The saturation field of a spin-½ Heisenberg strip with two sites, one hexagon and two heptagons per cell

Each cell n ∈ ℤ has spins aₙ and bₙ of length ½ (ħ = 1), and

H = H₀ − h Sᶻ_total, with H₀ = Σₙ [aₙ·bₙ₊₁ + bₙ·aₙ₊₂ − 1.5 aₙ·aₙ₊₂].

Bracket h_sat, the least h at which the polarized state is a ground state.

Upper bounds are rounded up, after adding a tiny safety margin.

The polarized state has ⟨H₀⟩ = 2 × 1/4 − 1.5 × 1/4 = 0.125 per cell. A magnon (one spin lowered by a step) of momentum k costs an eigenvalue of h + T, where the Hermitian matrix T has

T_aa = 0.5 − 1.5 cos 2k, T_bb = −1, T_ab = 0.5 (e^(ik) + e^(−2ik)).

With u = cos k, det(h + T) = h² − 3u²h + h − 2u³ + 3u² + 1.5u − 2.5. This is h(h − 2) at k = 0 and (h − 1)² at k = π. Over all k, the largest root in h occurs at k = 0. Below it a magnon lowers the energy, so h_sat ≥ h₁ = 2, where det(h + T) = −2(u − 1)(u² + 2.5u + 1.75).

For each spin let ν = ½ − Sᶻ and β = S⁺. Then, summing the quadratic form over sites, H = const + β†(h + T)β + V, with

V = Σₙ [ν(aₙ)ν(bₙ₊₁) + ν(bₙ)ν(aₙ₊₂) − 1.5 ν(aₙ)ν(aₙ₊₂)].

At h = 2, with |A|² = A†A, β†(h + T)β = Σₙ [(1/2) |a⁺ₙ + b⁺ₙ₊₁|² + (1/2) |b⁺ₙ + a⁺ₙ₊₂|² + (3/4) |a⁺ₙ − a⁺ₙ₊₂|²]. Magnons attract through ν(aₙ)ν(aₙ₊₂), so h₁ might not suffice.

From above, H is the sum of the translates of

K = a₁·b₂ + b₁·a₃ − (3/2) a₁·a₃ − h[(1/3) (aᶻ₁ + aᶻ₂ + aᶻ₃) + (1/2) (bᶻ₁ + bᶻ₂)],

whose polarized state lies below all its states with 1, 2, 3 and 4 magnons beyond h ≈ 2.50000, 2.246, 1.561 and 0.633 respectively (no larger number needs more than the highest of these), so h_sat ≤ 2.50001. Adding to K the best terms that cancel between translates gives 2.00001.

So 2 ≤ h_sat ≤ 2.00001, which is within 0.00001 of h₁. The upper bound comes from K with the best terms added, by a separate certificate that is not printed.

With coupling g on aₙ·aₙ₊₂, the cluster a₁…a₄ confirms each h₁ as h_sat to 0.00001:

g | h₁ | reached at
each of −0.375, −0.75, −2.25, −3 and −4.5 | 2 | k = 0